Two strictly correlated electrons in a Gaussian dot

In the continuous plane, two electrons have a density ρ ∝ exp(−r²). Pairs at distance d repel with w = 1/d − 1/√(d² + 4). V is the least mean repulsion of any plan, a joint distribution of the two positions with density ρ.

Bounds on the repulsion are rounded outwards (lower ones down, upper ones up). Gaps come from the printed numbers.

The distance is at most r₁ + r₂, with equality on opposite sides of the centre. Its mean is therefore at most ∫rρ ≈ 1.7725, and as w is falling and convex, V ≥ w(∫rρ) ≥ 0.189. Convexity also makes it best to match small radii with large ones, since swapping partners brings two distances closer together whenever one pair has both larger radii. With N(r) the mean number within r, the optimal plan has N(r₁) = t and N(r₂) = 2 − t, for t uniform in (0, 1). The two radii meet at r = 0.833.

To bound its energy, cut t into K equal slices. Since w is convex, a pair's mean repulsion in a slice is at least w at its mean distance (Jensen), and at most the chord of w there, drawn across all distances that the positions' ranges allow (w at the least, if they are unbounded). For K = 5, with the chords from unrounded radii:
t | inner radius | outer radius | mean distance | repulsion ≥ | ≤
0 to 0.2 | 0 to 0.325 | 1.52 to ∞ | 0.214 + 1.80 | 0.144 | 0.261
0.2 to 0.4 | 0.325 to 0.472 | 1.27 to 1.52 | 0.402 + 1.38 | 0.187 | 0.194
0.4 to 0.6 | 0.472 to 0.597 | 1.10 to 1.27 | 0.536 + 1.18 | 0.203 | 0.208
0.6 to 0.8 | 0.597 to 0.715 | 0.957 to 1.10 | 0.65622 + 1.0255 | 0.211 | 0.216
0.8 to 1 | 0.715 to 0.833 | 0.833 to 0.957 | 0.773 + 0.894 | 0.215 | 0.219

Averaging over the slices, with the last upper bound standing for V in gap/V:
K | V ≥ | V ≤ | gap/V | time
1 | 0.189 | 0.740 | 285% | <0.01 s
2 | 0.191 | 0.327 | 70% | <0.01 s
5 | 0.1920 | 0.2196 | 14% | <0.01 s
20 | 0.19306 | 0.19591 | 1.5% | 0.01 s
100 | 0.193168 | 0.193426 | 0.13% | 0.07 s
500 | 0.1931816 | 0.1932094 | 0.014% | 0.3 s

The dual certificate is the Kantorovich potential u, with u′(r) = w′(r + f), where f is the partner's radius, and u(∞) = 0. Then u(r₁) + u(r₂) − w(d) is greatest on the plan, where it equals 0.556, so V = ∫ρu − 0.556. Uncertified values:
r | N(r) | f | w(r + f) | u(r) | u(f)
0.071 | 0.010 | 2.30 | 0.099 | 0.551 | 0.104
0.16 | 0.051 | 1.918 | 0.135 | 0.540 | 0.150
0.28 | 0.151 | 1.61 | 0.166 | 0.520 | 0.202
0.4 | 0.296 | 1.38 | 0.188 | 0.495 | 0.249
0.5 | 0.442 | 1.23 | 0.200 | 0.472 | 0.284
0.6 | 0.605 | 1.094 | 0.209 | 0.447 | 0.318
0.69 | 0.758 | 0.985 | 0.214 | 0.424 | 0.346
0.77 | 0.895 | 0.897 | 0.216 | 0.403 | 0.369
0.86 | 1.045 | 0.805 | 0.216 | 0.379 | 0.394
1 | 1.264 | 0.677 | 0.213 | 0.342 | 0.427
1.3 | 1.631 | 0.452 | 0.195 | 0.267 | 0.484
1.6 | 1.845 | 0.284 | 0.167 | 0.204 | 0.520